Extinction rate of a population with infection, infection at distance 2 and death by crowding

Each site of an infinite chain is empty (0) or holds a particle (1). Strings of adjacent sites change as follows, with * for any site, which stays as it is:
1 → 0 at rate 1
10 → 11 and 01 → 11 at rate 1 each
1*0 → 1*1 and 0*1 → 1*1 at rate 1.5 each
111 → 101 at rate 0.5
Bound the gap α above the empty state: the supremum of the rates at which the mean particle number decays exponentially from every finite start.

Bounds are rounded outwards (lower ones down, upper ones up).

Let [w] count the occurrences of a pattern w, with * for any site, and let a prime denote the expected rate of change. Empty sites can be eliminated, as in [10] = [1] − [11]. Then
[1]′ = 4[1] − 2[11] − 3[1*1] − 0.5[111]
[11]′ = 2[1] − [11] + 2[1*1] − 6[111] + 3[1**1] − 1.5[1*11] − 1.5[11*1]
[1*1]′ = 3[1] + 2[11] − 5[1*1] − 2[111] + 2[1**1] − [1*11] − [11*1] − [1111] + 3[1***1] − 3[1*1*1]
[111]′ = 5[11] + 2[1*1] − 10.5[111] + 2.5[1*11] + 2.5[11*1] − 6[1111] + 1.5[1**11] − 1.5[1*111] + 1.5[11**1] − 1.5[111*1]

Lower bounds. These equations need not close. It is enough to find a combination F, at least a multiple of the particle number, with F′ ≤ −γF in every finite configuration; then α ≥ γ.
- F = [1] has F′ = 4[1] − 2[11] − 3[1*1] − 0.5[111]. On the configurations 1, 11, 101, 111, 1001, 1011, 1101, 1111, −F′/F is −4.00, −3.00, −2.50, −1.50, −4.00, −2.33, −2.33, −0.75. In general −F′ + 4F = 2[11] + 3[101] + 3.5[111] ≥ 0, which does not show decay.
- F = 2[1] − [11] = [1] + [01] has F′ = 6[1] − 3[11] − 8[1*1] + 5[111] − 3[1**1] + 1.5[1*11] + 1.5[11*1]. On the configurations 1, 11, 101, 111, 1001, 1011, 1101, 1111, −F′/F is −3.00, −3.00, −1.00, −2.25, −2.25, −1.10, −1.10, −1.80. In general −F′ + 3F = 8[101] + 3[111] + 3[1001] + 1.5[1011] + 1.5[1101] ≥ 0, which does not show decay.
- F = 20[1] − 16[11] − 13[1*1] + 12[111] = 3[1] + 4[01] + 13[001] + [011] has F′ = 9[1] + 10[11] − 3[1*1] − 14[111] − 74[1**1] + 67[1*11] + 67[11*1] − 59[1111] − 39[1***1] + 18[1**11] + 39[1*1*1] − 18[1*111] + 18[11**1] − 18[111*1]. On the configurations 1, 11, 101, 111, 1001, 1011, 1101, 1111, −F′/F is −0.45, −1.17, −0.56, −1.11, 1.40, −0.87, −0.87, −1.10. In general −F′ + 1.17F = 0.04[1] + 0.36[010] + 1.79[101] + 0.47[111] + [0111] + 88[1001] + 7[00010] + 7[01000] + 39[10001] + 14[10011] + 14[11001] + 3[11011] ≥ 0, which does not show decay.

Upper bounds. Ending the process once its particles span more than 3 sites only speeds the decay. The shapes 1, 11, 101, 111 then have the generator G = [[−6,2,3,0], [2,−10,0,5], [2,0,−9,2], [0,2,1.5,−11.5]]. The vector f = (40, 19, 18, 8) has −Gf = (148, 70, 66, 27) ≤ 3.70f, so α ≤ 3.70. Widths 2, 4, 6, 9, 12 with f optimized give 5.18, 3.21, 2.44, 1.90, 1.64 (the last in 4 s).

An F with F′ ≥ −γF likewise gives α ≤ γ. Linear programs over the patterns up to each length, verified in integers, give:
length | α ≥ | α ≤ | seconds
1 | fails (≈ −4.0) | 1.50 | 0.2
2 | fails (≈ −3.0) | 0.551 | 0.2
3 | fails (≈ −1.1) | 0.157 | 0.2
4 | fails (≈ −0.63) | 0.0780 | 0.3
5 | fails (≈ −0.41) | 0.0353 | 0.4
6 | fails (≈ −0.28) | 0.0192 | 0.8
8 | fails (≈ −0.15) | 0.00572 | 11

So α ≤ 0.00572, and none of these lower bounds is positive.